Raising a lower bound with cutting planes, one fixed square at a time: two empty orbitals and two lone pairs of the molecule [Se]=[Si]=[Se] with its Se1–Si and Si–Se3 bonds stretched to 4.35 Å

The molecule Se₂Si (SMILES [Se]=[Si]=[Se], with its heavy atoms numbered from the left), with its Se1–Si and Si–Se3 bonds stretched from 2.10 to 4.35 Å. It lies along z. We keep 4 electrons in 4 localized RHF/def2-SVP orbitals, and freeze the other 78. Filled in the mean field: 1 = s(Si), 2 = px(Se1). Empty: 3 = px(Si), 4 = pz(Se3).

Let a_p and b_p remove an up and a down electron from orbital p, and E_pq = a_p†a_q + b_p†b_q. Then H = Σ h_pq E_pq + ½ Σ (pq|rs) (E_pq E_rs − δ_qr E_ps) is defined by these rounded integrals, with h_pq = h_qp and (pq|rs) = (qp|rs) = (rs|pq). Any others are set to zero. That can drop small repulsion integrals, apart from their mean field, which we add to h. With that and the rounding, this H is only a model of the active space. Energies are in millihartree.
h11 = −1237, h22 = −1013, h33 = −916, h44 = −438, h14 = 6, h23 = −1
(11|11) = 412, (11|22) = 120, (11|33) = 375, (11|44) = 137, (22|22) = 425, (22|33) = 117, (22|44) = 64, (33|33) = 375, (33|44) = 131, (44|44) = 410
(13|13) = 81, (14|14) = 4
(11|14) = −11, (11|23) = 3, (22|14) = 2, (22|23) = −5, (33|14) = −9, (33|23) = 3, (44|14) = 3
(13|34) = −3

E₀ is the lowest energy of this finite-basis H for 4 electrons with total spin 0. ⟨H⟩ is linear in the moments γ_pq = ⟨E_pq⟩ and Γ(pq|rs) = ⟨E_pq E_rs⟩ − δ_qr γ_ps, the spin-free one- and two-electron reduced density matrices (RDMs). As H is real, we can take the state to be real, with γ_pq = γ_qp and Γ(pq|rs) = Γ(rs|pq) = Γ(qp|sr). Minimizing ⟨H⟩ over all values of the moments that meet a chosen set of necessary conditions is a semidefinite program, and gives a lower bound (the variational 2-RDM method, or bootstrap).

Our operators are the excitations E_pq, the triplet excitations M_pq = √6 b_p†a_q, the singlet pairs S_pq = b_q a_p + b_p a_q, the triplet pairs T_pq = √6 a_q a_p, the hole pairs S† and T†, and c_p = √2 a_p and c†. The square roots only clear fractions. Averaging a state over all directions of its spin leaves γ and Γ unchanged, so we always do so, for trial states too. Then γ and Γ determine the averages of our operators' products. Normal ordering gives
⟨E_pq†E_rs⟩ = δ_pr γ_qs + Γ(qp|rs)
⟨M_pq†M_rs⟩ = 3δ_pr γ_qs − Γ(qp|rs) − 2Γ(qs|rp)
⟨S_pq†S_rs⟩ = Γ(pr|qs) + Γ(ps|qr)
⟨T_pq†T_rs⟩ = Γ(pr|qs) − Γ(ps|qr)
For holes, add 2δ_pq w_rs + 2δ_rs w_pq − δ_ps w_rq − δ_rq w_ps to each Γ(pq|rs), where w = δ − γ.

The N-representability conditions that we impose are:
- Sum rules, two for the number of electrons and one for the total spin: R = Σ γ_pp − 4, R_pq = Σ_r Γ(pq|rr) − 3γ_pq and V_pq = Σ_r Γ(pr|rq) are zero.
- Box bounds: 0 ≤ γ_pp ≤ 2, 0 ≤ Γ(pp|qq) ≤ 4, and any other γ is within ±1 and Γ within ±2.
- ⟨A†A⟩ ≥ 0 for each single operator A above.
- The square O†O has ⟨O†O⟩ ≥ 0 for every real combination O of the operators in a chosen basis, so that their moment matrix ⟨A†B⟩ is positive semidefinite. It has a block for each type of operator, and the constant 1 counts as type E. Complete blocks give the P (S, T), Q (S†, T†) and G (E, M) conditions.

This H is small enough to diagonalize, so we do that first. To make a trial state, we take the main kets of the exact lowest state, and optimize and round their amplitudes. This trial state, which we don't normalize, gives an upper bound. In its kets, pq creates the singlet pair a_p†b_q† + a_q†b_p†, and pp creates a_p†b_p†.
ψ = 50|11 22⟩ − 7|22 33⟩
Its energy is U ≈ −3193.845, and its correlation energy, counted from its first ket, is 10.8. The orbitals hold 1.96, 2.00, 0.04 and 0.00 electrons. By the gap we mean U minus the lower bound, and by a gain or loss a rise or fall of the lower bound. We also solve with complete blocks beforehand, and use that bound and E₀ to judge our progress and decide when to stop.

We start with the operators that come nearest to annihilating ψ, those whose ⟨A†A⟩ in ψ is under 0.5 times its average over all states with this number and spin:
Block E: all but the constant, E11, E22, E31, E32, E41 and E42
Block M: all but M31, M32, M41 and M42
Block S: all but S11, S12 and S22
Block S†: all but S33†, S34† and S44†
Block T: all but T12
Block T†: all but T34†
Block c: c3, c4
Block c†: c1†, c2†
The bound is then −3355.0.

Instead of enlarging the basis, we now add cutting planes: single conditions ⟨O†O⟩ ≥ 0, in which O has up to 4 terms with fixed coefficients. The most violated cut on a few operators is the lowest eigenvector of their moment matrix at the minimizer. We also try 1 − θ times that matrix plus θ times the trial state's, which favours an O that nearly annihilates ψ. The eigenvectors are scaled and rounded to integers.

If the square averages to −v at the minimizer and to s in ψ, then moving the minimizer a fraction v/(v + s) of the way to ψ satisfies the cut. So its gain has the ceiling gap × v/(v + s). At each step we search all the operators, in the basis or not, for small sets that give a violated cut, and shortlist up to ten by cheap estimates that use ψ. We make their cuts for θ = 0, 0.5, 0.8 and 0.95, and discard any that the minimizer satisfies. We try the rest by solving again, and keep the best. Those that we show or work through are picked afterwards: the winner, and a random sample that favours cuts from the same set. Choices are made before rounding, and ties or very near ties are broken arbitrarily. Gains, losses and computed bounds follow from the rounded gaps, so a very small gain or loss shows as zero. Moments, matrix entries, weights and other diagnostics are each rounded from unrounded values, so they can disagree in the last digits, or show as zero when small. Numbers are computed in floating point unless they are called proved. Proved bounds are rounded outwards, and the windows between them come from the printed numbers, as do percentages. By the minimizer we mean the optimal moments, taken near their analytic centre if they aren't unique.

The dual solution is a certificate: it writes ⟨H⟩ as the bound plus nonnegative terms, such as weighted squares. A term's slack is its value in ψ, so the slacks add up to the gap and show where the bound, or ψ, falls short. In a tight certificate, an operator's square can therefore have a large weight only if the operator nearly annihilates ψ. A certificate's split into squares isn't unique, so squares that we quote in different places can come from different splits.

Step 1. The gap is 161.2. We try 18 cuts, and show 8.
Slack in each block or other part of the certificate, leaving out any that rounds to zero: box bounds 151, single operators 5, E 1, M 2, S 1, S† 1.
Terms with most slack, taking at most one from each block: 81(2 + Γ(13|13)) has 140.
The minimizer has Γ(13|13) = −2 (−0.27 in ψ; coefficient 81 in ⟨H⟩, counting every term with this moment). For A = M13 and B = M31,
⟨A†A⟩ = 3γ33 − 2Γ(11|33) − Γ(13|31) = 0
⟨A†B⟩ = −3Γ(13|13) = 6, ⟨B†B⟩ = 3γ11 − 2Γ(11|33) − Γ(13|31) = 6
In ψ, these entries are 0.1153; 0.824, 5.885.
θ | O | ⟨O†O⟩ | in ψ | ceiling | gain
0 | 2A − B | −18 | 3.1 | 138 | 121.5
0.8 | 3A − B | −30 | 2.0 | 151 | 135.0
0.95 | 5A − B | −54 | 0.5 | 160 | 145.8
0.5 | 2 E13 + E31 | −6.0 | 1.0 | 138 | 121.5
0.8 | 4 M14 − M41 | −42 | 5.9 | 141 | 7.0
0.5 | 2 S33 + S11 | −12 | 2.0 | 138 | 121.5
0 | 2 S11† + S33† | −12 | 2.0 | 138 | 121.5
0.5 | 2 S11† + S33† + S44† | −24 | 6.0 | 129 | 12.0
We keep the square of 5 M13 − M31. To see why M13 and M31 go together, note that M13|22 33⟩ = −M31|11 22⟩. These kets have amplitudes −7 and 50 in ψ, so they cancel in M13 − 0.14 M31. Its square averages to 0 in ψ, against 0.12 for M13 alone.

Step 2. The gap is 15.36. We try 20 cuts, and show 7.
The minimizer has Γ(14|14) = −2 (0.00 in ψ; coefficient 4 in ⟨H⟩). For A = E14 and B = E41,
⟨A†A⟩ = γ44 + Γ(14|41) = 0
⟨A†B⟩ = Γ(14|14) = −2, ⟨B†B⟩ = γ11 + Γ(14|41) = 2
In ψ, these entries are 0; 0, 1.96.
θ | O | ⟨O†O⟩ | in ψ | ceiling | gain
0 | 2A + B | −6.0 | 2.0 | 11.5 | 6.00
0.8 | 4A + B | −14 | 2.0 | 13.4 | 7.00
0.95 | 14A + B | −54 | 2.0 | 14.8 | 7.72
0.5 | 3 E14 − E11 + E41 | −20 | 5.9 | 11.9 | 2.86
0 | 2 E14 − E22 + E41 | −14 | 6.0 | 10.8 | 2.34
0.5 | 2 S44 + S11 | −12 | 3.9 | 11.6 | 6.00
0.95 | 12 S11† + S44† | −92 | 15 | 13.2 | 7.67
We keep the square of 14 E14 + E41. Since E14 takes an electron from the nearly empty pz(Se3), it nearly annihilates ψ, and its square averages to about 0 there.

Step 3. The gap is 7.64. We try 19 cuts, and show 7.
Slack by part: box bounds 2.4, single operators 1.3, E 1.1, cuts 1.7, M 0.4, S 0.2, S† 0.3, T 0.1, T† 0.1.
Terms with most slack: the square of M13 − 0.2 M31 with weight 67 has 1.4; 1.0(1 − γ14) has 1.0.
The minimizer has γ14 = 1 (0.00 in ψ; coefficient 12 in ⟨H⟩). For A = E14 and B = 1,
⟨A†A⟩ = γ44 + Γ(14|41) = 0
⟨A†B⟩ = γ14 = 1, ⟨B†B⟩ = 1
In ψ, these entries are 0; 0, 1.
θ | O | ⟨O†O⟩ | in ψ | ceiling | gain
0 | 2A − 1 | −3.0 | 1.0 | 5.7 | 1.50
0.8 | 4A − 1 | −7.0 | 1.0 | 6.7 | 1.75
0.95 | 15A − 1 | −29 | 1.0 | 7.4 | 1.93
0 | 3 M11 − 3 M44 + 2 M41 | −48 | 24 | 5.1 | 1.33
0.8 | 8 M34 − M31 | −42 | 5.9 | 6.7 | 1.75
0.8 | 8 S13† + S34† | −14 | 2.0 | 6.7 | 1.75
0.8 | 8 T13† − T34† | −42 | 5.9 | 6.7 | 1.75
We keep the square of 15 E14 − 1.

Step 4. The gap is 5.71. We try 14 cuts, and show 7.
Terms with most slack: the square of M13 − 0.2 M31 with weight 67 has 1.4; the square of E44 − 0.73 E33 + 0.15 E14 − 0.05 E23 with weight 32 has 1.3.
The minimizer has Γ(33|33) = 0 (0.04 in ψ). For A = S33 and B = S11,
⟨A†A⟩ = 2Γ(33|33) = 0
⟨A†B⟩ = 2Γ(13|13) = −0.40, ⟨B†B⟩ = 2Γ(11|11) = 4
In ψ, these entries are 0.0769; −0.549, 3.92.
θ | O | ⟨O†O⟩ | in ψ | ceiling | gain
0 | 9A + B | −3.2 | 0.27 | 5.3 | 4.22
0.5 | 8A + B | −2.4 | 0.06 | 5.6 | 4.21
0.95 | 7A + B | −1.6 | <0.01 | 5.7 | 3.92
0.5 | 40 E14 + E41 − 1 | −5.4 | 3.0 | 3.7 | 0.14
0 | 9 E13 + E31 | −1.6 | 0.13 | 5.3 | 3.55
0.5 | 8 M13 − M31 | −3.6 | 0.08 | 5.6 | 4.09
0.5 | 8 S11† + S33† | −2.4 | 0.06 | 5.6 | 4.99
We keep the square of 8 S11† + S33†. Note that S11†|22 33⟩ = S33†|11 22⟩. These kets have amplitudes −7 and 50 in ψ, so they cancel in S11† + 0.14 S33†. Its square averages to 0 in ψ, against 0.077 for S11† alone.

Step 5. The gap is 0.722. We try 20 cuts, and show 6.
Slack by part: cuts 0.72.
Terms with most slack: the square of E14 + 0.07 E41 with weight 28 has 0.28; the square of M13 − 0.2 M31 with weight 12 has 0.26; the square of S11† + 0.12 S33† with weight 133 has 0.12.
The minimizer has Γ(13|13) = −0.32 (−0.27 in ψ; coefficient 81 in ⟨H⟩) and Γ(11|11) = 1.951 (1.962 in ψ). For A = S11†, B = S33† and C = S44†,
⟨A†A⟩ = 4 − 4γ11 + 2Γ(11|11) = 0.09756
⟨A†B⟩ = 2Γ(13|13) = −0.6341, ⟨B†B⟩ = 4 − 4γ33 + 2Γ(33|33) = 3.902
⟨A†C⟩ = 2Γ(14|14) = −0.14, ⟨B†C⟩ = 2Γ(34|34) = 0.00, ⟨C†C⟩ = 4 − 4γ44 + 2Γ(44|44) = 4.00
In ψ, these entries are 0.07689; −0.54923, 3.923; 0, 0, 4.
θ | O | ⟨O†O⟩ | in ψ | ceiling | gain
0 | 24A + 4B + C | −5.8 | 5.6 | 0.37 | 0.243
0.5 | 39A + 6B + C | −15 | 5.1 | 0.54 | 0.379
0.8 | 20A + 3B | −2.0 | 0.16 | 0.67 | 0.268
0.5 | 13 E13 + 2 E31 | −0.44 | 0.064 | 0.63 | 0.247
0 | 6 M13 − M31 | −0.29 | 0.15 | 0.48 | 0.178
0.5 | 6 S33 + 6 S44 + S11 | −1.9 | 0.10 | 0.69 | 0.295
We keep the square of 39 S11† + 6 S33† + S44†. Since S11† puts an electron into the nearly full s(Si), it nearly annihilates ψ, and its square averages to only 0.077 there.

Step 6. The gap is 0.343. We try 21 cuts, and show 4.
Terms with most slack: the square of S11† + 0.15 S33† + 0.03 S44† with weight 39 has 0.13; the square of S11† + 0.12 S33† with weight 109 has 0.10.
The minimizer has Γ(13|13) = −0.32 (−0.27 in ψ; coefficient 81 in ⟨H⟩) and γ14 = 0.033 (0.000 in ψ; coefficient 12 in ⟨H⟩). For A = M13, B = M34 and C = M31,
⟨A†A⟩ = 3γ33 − 2Γ(11|33) − Γ(13|31) = 0.146
⟨A†B⟩ = −3Γ(13|43) = −0.001, ⟨B†B⟩ = 3γ44 − 2Γ(33|44) − Γ(34|43) = 0
⟨A†C⟩ = −3Γ(13|13) = 0.95, ⟨B†C⟩ = 3γ14 − Γ(13|34) − 2Γ(14|33) = 0.10, ⟨C†C⟩ = 3γ11 − 2Γ(11|33) − Γ(13|31) = 5.85
In ψ, these entries are 0.1153; 0, 0; 0.8239, 0, 5.885.
θ | O | ⟨O†O⟩ | in ψ | ceiling | gain
0 | 6A + 5B − C | −1.4 | 0.15 | 0.31 | 0.087
0.8 | 7A + 6B − C | −1.6 | <0.01 | 0.34 | 0.082
0 | 6 M13 − M31 | −0.29 | 0.15 | 0.226 | 0.033
0.5 | 13 S33 + 2 S11 | −0.88 | 0.13 | 0.30 | 0.046
We keep the square of 6 M13 + 5 M34 − M31.

Step 7. The gap is 0.256. We try 22 cuts, and show 8.
Slack by part: cuts 0.255, S 0.001.
The minimizer has Γ(13|13) = −0.32 (−0.27 in ψ; coefficient 81 in ⟨H⟩). For A = E13 and B = E31,
⟨A†A⟩ = γ33 + Γ(13|31) = 0.0488
⟨A†B⟩ = Γ(13|13) = −0.3171, ⟨B†B⟩ = γ11 + Γ(13|31) = 1.95
In ψ, these entries are 0.03845; −0.27462, 1.9616.
θ | O | ⟨O†O⟩ | in ψ | ceiling | gain
0 | 6A + B | −0.10 | 0.050 | 0.171 | 0.013
0.5 | 13A + 2B | −0.44 | 0.064 | 0.223 | 0.018
0.8 | 7A + B | −0.10 | 0.001 | 0.253 | 0.022
0.95 | 20A + 3B | −1.0 | 0.08 | 0.237 | 0.019
0.95 | 20 M13 − 3 M31 | −2.9 | 0.24 | 0.236 | 0.019
0 | 6 S33 + S11 | −0.20 | 0.10 | 0.171 | 0.013
0.5 | 6 S33 − 5 S44 + S11 | −0.70 | 0.10 | 0.224 | 0.010
0.5 | 13 S11† + 2 S33† | −0.88 | 0.13 | 0.223 | 0.018
We keep the square of 7 E13 + E31. Note that E13|22 33⟩ = E31|11 22⟩. These kets have amplitudes −7 and 50 in ψ, so they cancel in E13 + 0.14 E31. Its square averages to 0 in ψ, against 0.038 for E13 alone.

Step 8. The gap is 0.234. We try 7 cuts, and show 6.
The minimizer has Γ(14|14) = −0.04 (0.00 in ψ; coefficient 4 in ⟨H⟩). For A = S33, B = S44 and C = S11,
⟨A†A⟩ = 2Γ(33|33) = 0.0702
⟨A†B⟩ = 2Γ(34|34) = 0.000, ⟨B†B⟩ = 2Γ(44|44) = 0
⟨A†C⟩ = 2Γ(13|13) = −0.526, ⟨B†C⟩ = 2Γ(14|14) = −0.0756, ⟨C†C⟩ = 2Γ(11|11) = 3.93
In ψ, these entries are 0.077; 0, 0; −0.549, 0, 3.92.
θ | O | ⟨O†O⟩ | in ψ | ceiling | gain
0 | 6A + 6B + C | −0.76 | 0.10 | 0.207 | 0.116
0.5 | 7A + 7B + C | −1.1 | <0.01 | 0.234 | 0.135
0 | 7 M13 + 7 M34 − M31 | −0.28 | 0.002 | 0.232 | 0.014
0 | 40 M14 − M41 | −3.2 | 5.9 | 0.082 | 0.053
0 | 40 S44 + S11 | −2.1 | 3.9 | 0.082 | 0.053
0 | 40 S11† + 5 S33† + S44† | −2.0 | 5.4 | 0.063 | 0.051
We keep the square of 7 S33 + 7 S44 + S11. Note that S33|22 33⟩ = S11|11 22⟩. These kets have amplitudes −7 and 50 in ψ, so they cancel in S33 + 0.14 S11. Its square averages to 0 in ψ, against 0.077 for S33 alone.

Step 9. The gap is 0.099. We try 13 cuts, and show 7.
Slack by part: E 0.004, cuts 0.080, M 0.005, S 0.010.
Terms with most slack: the square of S11† + 0.12 S33† with weight 77 has 0.068.
For A = S11† and B = S33†,
⟨A†A⟩ = 4 − 4γ11 + 2Γ(11|11) = 0.07043
⟨A†B⟩ = 2Γ(13|13) = −0.52731, ⟨B†B⟩ = 4 − 4γ33 + 2Γ(33|33) = 3.9295
In ψ, these entries are 0.076893; −0.54923, 3.923.
θ | O | ⟨O†O⟩ | in ψ | ceiling | gain
0 | 15A + 2B | −0.074 | 0.039 | 0.065 | 0.041
0.5 | 22A + 3B | −0.15 | 0.025 | 0.085 | 0.028
0.8 | 29A + 4B | −0.23 | 0.014 | 0.093 | 0.021
0.5 | 22 E13 + 3 E31 | −0.067 | 0.013 | 0.083 | 0.020
0.8 | 7 E13 − 7 E34 + E31 | −0.092 | 0.0008 | 0.098 | 0.013
0.8 | 7 M13 + 7 M34 − M31 | −0.28 | 0.002 | 0.098 | 0.013
0.8 | 36 S11† + 5 S33† | −0.32 | 0.006 | 0.097 | 0.016
We keep the square of 15 S11† + 2 S33†.

With 9 cuts, the bound is −3193.903 and the gap is 0.058. We stop here, because the gap meets our target of 0.094. We did try 8 more cuts, which would have gained up to 0.014, but we leave them out. These are the cuts' weights in the final certificate, and what each is now worth:
step | gain when added | weight now | loss if removed now
1 | 145.8 | 0 | 0.000
2 | 7.72 | 0 | 0.000
3 | 1.93 | 0 | 0.000
4 | 4.99 | 0.058 | 0.012
5 | 0.379 | 0 | 0.000
6 | 0.087 | 0.067 | 0.053
7 | 0.022 | 0 | 0.000
8 | 0.135 | 0.14 | 0.172
9 | 0.041 | 0.61 | 0.041
Putting the cuts' terms into the basis instead (7 more operators), so that the solver can choose the coefficients, leaves a gap of 0.034.

For comparison, we can always take the most violated cut that we find, with θ = 0. To offset the factors √6, we divide the violations in blocks M, T and T† by 3 before comparing them. That gives these cuts and gaps: S11 + S33 + S44 → 149.2; 2 S33 + S11 → 33.7; 2 E14 − E22 + E41 → 32.3; 2 S33 + 2 S44 + S11 − S14 → 29.66; 4 S33 + S11 → 10.41; 4 S44 + 3 S33 + S11 → 10.41; 3 S14 − 2 S33 − S11 → 9.99; 5 S33 − 3 S14 + S11 → 9.49; 7 S33 + S11 → 2.778. After as many cuts, the search above had 0.058.

Completing every block, which gives all of P, Q and G, would leave a gap of 0.034. Adding the T1 and T2 conditions as well, ⟨O†O + OO†⟩ ≥ 0 for every cubic O, would leave 0.034.

For a proof in whole numbers, we take the conditions that we chose, and leave out operators or split blocks wherever that loses little. We then search for whole numbers near their sum-of-squares certificate for 1000⟨H⟩, by lattice reduction and simulated annealing, having found nothing good enough for 100⟨H⟩ or 400⟨H⟩. Each Gram matrix Z below is given by its lower triangle. It is positive semidefinite, since in Gaussian elimination every pivot is positive, and so Σ Z_AB ⟨A†B⟩ ≥ 0.

E34: 5564
E43: −194 21
Pivots: 5564, 14

M11: 81800
M14: 4333 441
Pivots: 81800, 211

S24: 100508
S13: 0 49478
S34: −1500 −7502 24006
Pivots: 100508, 49478, 22846

S44: 138190
S14: 501 28215
S33: −6910 1515 430
Pivots: 138190, 28213, 0.41

S22†: 131894
S23†: −4000 316
Pivots: 131894, 195

T24†: 41538
T12†: −4167 3826
T13†: 0 1500 879
Pivots: 41538, 3408, 219

Single squares, with |O|² = O†O: 67|6 M13 + 5 M34 − M31|² + 143|7 S33 + 7 S44 + S11|² + 17|8 S11† + S33†|² + 617|15 S11† + 2 S33†|²
Sum rules: −453503 R + 151777 R11 − 4336 R14 − 35603 R22 + 3000 R23 + 152287 R33 − 42645 R44 + 19511 V11 + 8334 V14 − 15685 V22 + 3000 V23 + 15369 V33 − 43285 V44
Subtract the averages of all these from 1000⟨H⟩. For example, these coefficients of 1000⟨H⟩ split as follows:
γ14: 12000 = 25998 (M) − 2010 (single squares) − 25002 (T†) + 13008 (sum rules) + 6 (remainder)
γ23: −2000 = 16000 (S†) − 9000 (T†) − 9000 (sum rules)
Γ(11|14): −22000 = −25998 (M) + 3998 (sum rules)
Γ(11|23): 6000 = 3000 (T†) + 3000 (sum rules)
Γ(13|13): 81000 = 81000 (single squares)
The remainder is −3189270 + 6γ14 − 2322γ22 + 270γ44 + 25537Γ(11|33) + 535Γ(11|44) − 4Γ(14|14) + 2Γ(14|22) − 2Γ(14|44) + 202Γ(22|44) + 702Γ(33|44) + 536Γ(44|44), which by the box bounds is at least −3193936.
So E₀ ≥ −3193936/1000. The computed bound was −3193.903, so this shorter proof gives up 0.033.

With the trial state, we have proved −3193.936 ≤ E₀ ≤ −3193.844, a window of 0.092, or 0.85% of ψ's correlation energy. Our earlier diagonalization gave E₀ ≈ −3193.878, so the lower bound is off by 0.058 and the upper by 0.034.